Replacing the long-range repulsion in a C₁₂H₁₂ non-Kekulé diradical with one hexagon by a short-range lower bound

The molecule is C₁₂H₁₂, with the SMILES [CH2]C(=C)C=Cc1cccc([CH2])c1. Its 12 carbons, numbered in that order, have one π orbital each, and the 12 bonds are 1–2–3, 4–5–…–11, 2–4, 6–12 and 10–12. The Hamiltonian is H = −t Σ hᵢⱼ + U Σ nᵢ↑nᵢ↓ + Σ Vᵢⱼ(nᵢ − 1)(nⱼ − 1), where hᵢⱼ = Σσ (c†ᵢσ cⱼσ + h.c.) hops along a bond. Here t = 2.4 eV and U = 11.13 eV. The geometry is idealized as flat, with bonds of 1.4 Å, regular rings, radial bonds from the rings and 120° angles in the chains; 1–2–4–5, 2–4–5–6 and 4–5–6–12 are trans. The last sum has each pair of atoms once. At r Å apart, Vᵢⱼ is the Mataga–Nishimoto form U/(1 + Ur/14.4) rounded to 0.01 eV, which at the shortest distances gives 5.35 eV at 1.40 Å, 3.87 eV at 2.425 Å and 3.52 eV at 2.80 Å.

E₀ is the lowest energy of this finite Pariser–Parr–Pople model with 12 π electrons. How much of the repulsion can a short-range model keep, while staying below it as an operator?

Bounds are rounded outwards (lower ones down, upper ones up), and the uniform repulsion W is rounded down. Errors come from the printed numbers.

Up to one-body terms the repulsion is ½Σᵢⱼ Vᵢⱼnᵢnⱼ, with Vᵢᵢ = U. Some of its rows are:
atom 1: 11.13, 5.35, 3.87, 3.87, 2.88, 2.34, 2.27, 1.87, 1.65, 1.68, 1.47, 1.95
atom 2: 5.35, 11.13, 5.35, 5.35, 3.87, 2.88, 2.62, 2.09, 1.87, 1.95, 1.68, 2.34
atom 3: 3.87, 5.35, 11.13, 3.87, 3.52, 2.62, 2.27, 1.87, 1.74, 1.87, 1.65, 2.27
atom 4: 3.87, 5.35, 3.87, 11.13, 5.35, 3.87, 3.52, 2.62, 2.27, 2.34, 1.95, 2.88
atom 5: 2.88, 3.87, 3.52, 5.35, 11.13, 5.35, 3.87, 2.88, 2.62, 2.88, 2.34, 3.87
atom 6: 2.34, 2.88, 2.62, 3.87, 5.35, 11.13, 5.35, 3.87, 3.52, 3.87, 2.88, 5.35

Put xᵢ = nᵢ − 1, so that Σxᵢ = 0; all eigenvalues below are on such neutral vectors. If V − W is positive semidefinite on them, dropping ½x·(V − W)x can only lower the energy. This is Onsager's argument, and it leaves the repulsion W and a one-body potential. The simpler model's ground state, tried in the full H, also gives an upper bound. A uniform on-site W can be as large as V's least eigenvalue, 4.544 eV, whose charge pattern is (0.05, −0.16, 0.09, 0.20, −0.27, 0.50, −0.37, 0.31, −0.30, 0.38, −0.08, −0.35). With W = 4.54 eV, the dropped term's mean in H's numerical ground state is spread over V's eigenvectors as follows.

eigenvalue v | ⟨x²⟩ along it | ½(v − 4.54)⟨x²⟩
4.544 | 0.6021 | 0.001
4.794 | 0.5130 | 0.065
5.040 | 0.4476 | 0.112
5.323 | 0.4556 | 0.178
5.846 | 0.4065 | 0.265
6.680 | 0.2520 | 0.270
7.252 | 0.1972 | 0.267
7.369 | 0.1829 | 0.259
9.818 | 0.1543 | 0.407
11.172 | 0.1179 | 0.391
18.453 | 0.0305 | 0.212

A small semidefinite program then chooses, for each of three ranges, a W that is positive semidefinite on neutral vectors and makes that mean nearly least, and V − W ⪰ 0 is checked exactly after rounding. The longest-ranged W is not shown. The table has each entry where some W isn't 0.

atom or pair | V | W on-site | W up to one bond
1 | 11.13 | 7.23 | 6.53
2 | 11.13 | 3.56 | 6.36
3 | 11.13 | 6.49 | 7.23
4 | 11.13 | 4.96 | 6.14
5 | 11.13 | 5.09 | 5.92
6 | 11.13 | 3.31 | 5.81
7 | 11.13 | 5.03 | 6.53
8 | 11.13 | 4.31 | 6.83
9 | 11.13 | 5.31 | 6.28
10 | 11.13 | 3.49 | 6.38
11 | 11.13 | 7.29 | 6.93
12 | 11.13 | 5.79 | 6.06
1–2 | 5.35 | 0 | 0.96
2–3 | 5.35 | 0 | 1.10
2–4 | 5.35 | 0 | 0.92
4–5 | 5.35 | 0 | 0.75
5–6 | 5.35 | 0 | 0.74
6–7 | 5.35 | 0 | 0.80
6–12 | 5.35 | 0 | 0.71
7–8 | 5.35 | 0 | 1.26
8–9 | 5.35 | 0 | 1.07
9–10 | 5.35 | 0 | 0.91
10–11 | 5.35 | 0 | 1.19
10–12 | 5.35 | 0 | 0.96

Each interacting model's energy is certified by Barta's inequality in Lieb's cone of spin-reflection-positive states, in about 5.5 s. The best determinant found, which breaks spin symmetry with |n↑ − n↓| up to 0.80, gives −19.082 eV, which is 2.003 eV above the last row's upper bound. Errors are measured from that bound, as shares of this correlation energy.

W | largest eigenvalue of V − W | dropped term's mean in H's state | Σ⟨nᵢ↑nᵢ↓⟩ in the simpler model | E₀ ≥ | E₀ ≤ | lower bound's error
none (Hartree) | 18.45 | 10.054 | degenerate | −34.541 | – | 672%
uniform on-site | 13.91 | 2.427 | 1.95 | −23.830 | −20.713 | 137%
on-site | 13.34 | 1.905 | 1.87 | −23.225 | −20.808 | 107%
up to one bond | 10.15 | 0.803 | 1.77 | −21.941 | −21.026 | 43%
up to two bonds | 6.30 | 0.326 | 1.71 | −21.425 | −21.070 | 17%
all of V | 0.00 | 0.000 | 1.68 | −21.086 | −21.085 | –

Cutting V off in the fluctuations x, while keeping the one-body potential, isn't safe. Taking U alone or U and the bonds' Vᵢⱼ as W leaves least eigenvalues of −6.59 and −8.41 eV in V − W, and gives energies of about −14.418 and −21.287 eV, the first of which is above E₀.